A lower bound from overlapping impurity models for the dication of fluoranthene in the Hubbard model

The neutral parent is C₁₆H₁₀, with the SMILES C1=CC=C2C(=C1)C1=CC=CC3=C1C2=CC=C3. Its 16 carbons, numbered in that order, have one π orbital each, and the 19 bonds are 1–2–3–4–5–6, 7–8–…–16, 1–6, 4–13, 5–7, 7–12 and 11–16. The Hamiltonian is H = −Σ tᵢⱼhᵢⱼ + U Σ nᵢ↑nᵢ↓, where hᵢⱼ = Σσ (c†ᵢσ cⱼσ + h.c.) hops along a bond. The hopping tᵢⱼ is 0.9 on 4–13 and 5–7, and 1 on the other bonds, with U = 1.5.

We bound E₀, the lowest energy of this finite lattice model with 14 π electrons, by writing H as small impurity models plus free electrons.

Bounds are rounded outwards (lower ones down, upper ones up). Gaps and their percentages come from the printed numbers.

The Hückel levels are −2.520, −2, −1.693, −1.449, −1.118, −1, −0.776, −0.618, 0.399, 0.917, 1, 1.194, 1.468, 1.618, 2.218 and 2.361, so 14 free electrons close a shell below a gap of 0.158. The best determinant found, which breaks spin symmetry with |n↑ − n↓| up to 0.18, gives −16.479 and a matrix-product state of bond dimension 320 gives E₀ ≤ −17.004. The difference, 0.525, serves as the correlation energy.

Let P be the spin-summed density matrix of free electrons at a temperature τ. For τ = 0.5, the best of seven tried for single atoms, the chemical potential is −0.40 and the occupations, each rounded from its full value, are 1.97, 1.92, 1.86, 1.78, 1.61, 1.53, 1.36, 1.21, 0.33, 0.13, 0.11, 0.08, 0.05, 0.03 and 0.01 (×2). In P, atom i is tied to just one other orbital, its bath fᵢ ∝ Σ Pᵢⱼcⱼ over j ≠ i. Since 1.5n↑n↓ = 0.75(n − 1)² + 0.75(n − 1), we take from H, for each atom, the two-orbital piece 0.75(nᵢ − 1)² − vΣσ(c†ᵢσfᵢσ + h.c.) + a(nᵢ − 1) + b(Σσ f†ᵢσfᵢσ − 1), with fᵢ normalized. What remains has no interaction, and the lowest energies of all the parts add up to a lower bound, although the fᵢ overlap. A piece's lowest energy is taken over all electron numbers. Below, fᵢ is row i of 100P, rounded and without its smallest entries, for the first of the equivalent atoms; v, a and b are tuned; and the slack is the piece's mean in the symmetry-averaged trial state less its bound.

atoms | fᵢ ∝ | v | a | b | energy ≥ | slack
1, 2 | 56c₆ + 55c₂ − 13c₄ + 6c₃ + 4c₅ − 4c₇ − 3c₁₃ | 0.47 | 0.56 | 0.38 | −0.6447 | 0.061
3, 6 | 56c₂ + 52c₄ − 14c₆ + 6c₁ − 6c₁₂ − 6c₁₄ − 5c₇ + 5c₁₃ + 3c₅ | 0.48 | 0.66 | 0.38 | −0.6795 | 0.050
4, 5 | 52c₃ + 47c₅ + 39c₁₃ − 13c₁ − 6c₈ + 5c₁₄ + 4c₂ − 4c₁₁ − 4c₁₅ + 3c₆ − 3c₁₆ | 0.5 | 0.57 | 0.41 | −0.6988 | 0.082
7, 13 | 52c₈ + 46c₁₂ + 39c₅ − 13c₁₀ − 6c₁₄ − 5c₃ + 5c₆ + 5c₉ − 4c₁ − 3c₂ + 3c₁₁ − 3c₁₆ | 0.49 | 0.64 | 0.38 | −0.6897 | 0.057
8, 14 | 55c₉ + 52c₇ − 12c₁₁ + 7c₁₀ − 6c₄ − 6c₆ − 6c₁₃ + 5c₅ + 4c₁₂ − 4c₁₆ + 3c₁₅ | 0.44 | 0.61 | 0.33 | −0.5997 | 0.052
9, 15 | 56c₁₀ + 55c₈ − 12c₁₂ − 6c₁₆ + 5c₇ − 4c₅ + 4c₁₁ + 3c₁₄ | 0.56 | 0.67 | 0.46 | −0.8158 | 0.045
10, 16 | 56c₉ + 50c₁₁ − 13c₇ + 7c₈ + 7c₁₆ − 6c₁₅ − 4c₁₄ − 3c₅ + 3c₁₂ − 3c₁₃ | 0.38 | 0.64 | 0.27 | −0.5049 | 0.053
11 | 50c₁₀ + 50c₁₆ + 46c₁₂ − 12c₈ − 12c₁₄ − 4c₄ − 4c₅ + 4c₉ + 4c₁₅ + 3c₇ + 3c₁₃ | 0.71 | 0.44 | 0.28 | −1.0989 | 0.050
12 | 46c₇ + 46c₁₁ + 46c₁₃ − 12c₉ − 12c₁₅ − 6c₃ − 6c₆ + 4c₈ + 4c₁₄ + 3c₁₀ + 3c₁₆ | 0.54 | 0.53 | 0.32 | −0.7781 | 0.082

The 16 pieces add up to at least −11.1432. H's one-body matrix less theirs has eigenvalues e = −2.423, −1.895, −1.714, −1.404, −1.190, −0.932, −0.929, −0.928, −0.926, −0.920, −0.892, −0.710, −0.546, −0.476, 0.113 and 0.282, and the remainder is Σ e(n − 1) over those orbitals, plus (U/2)(14 − 16) = −1.5. With 14 electrons Σ e(n − 1) is at least −5.485, so E₀ ≥ −1.5 − 5.485 − 11.1432 = −18.1282. The 16 pieces' slacks add up to 0.932, which is 83% of the 1.1242 between this and the upper bound. The pieces take so much hopping that the gap at the Fermi level shrinks from 0.158 to almost nothing in the remainder.

With P unrounded, τ sets how far the baths reach. A piece can also be a bond with its baths (orthogonalized to it and each other), any one-body terms and tuned shares of U. Each bound is found and verified in about 0.2 s for atoms and 1 s for bonds, and gaps are shares of the correlation energy.

τ | neighbours' share of Σ Pᵢⱼ², i ≠ j | E₀ ≥ from 16 atoms | gap | E₀ ≥ from 19 bonds | gap
0.1 | 87% | −18.539 | 292% | −17.689 | 130%
0.2 | 90% | −18.190 | 226% | −17.673 | 127%
0.3 | 92% | −18.119 | 212% | −17.654 | 124%
0.5 | 95% | −18.077 | 204% | −17.625 | 118%
0.7 | 97% | −18.147 | 218% | −17.653 | 124%
1 | 99% | −18.306 | 248% | −17.712 | 135%
2 | 99.8% | −18.511 | 287% | −17.810 | 154%

Without baths, the bounds and gaps are −21.108 (782%) for atoms, −20.046 (579%) for bonds, −18.823 (346%) for triples and −18.118 (212%) for connected sets of four. At best, −17.625 ≤ E₀ ≤ −17.004. At other U, the best of those temperatures give:

U | best determinant | E₀ ≤ | τ | E₀ ≥ from atoms | gap | τ | E₀ ≥ from bonds | gap
1 | −18.009 | −18.249 | 0.3 | −18.930 | 284% | 0.5 | −18.645 | 165%
2 | −14.983 | −15.877 | 0.7 | −17.359 | 166% | 0.5 | −16.743 | 97%
4 | −10.072 | −12.461 | 1 | −15.301 | 119% | 1 | −14.097 | 68%
8 | −6.562 | −9.101 | 2 | −13.515 | 174% | 1 | −11.457 | 93%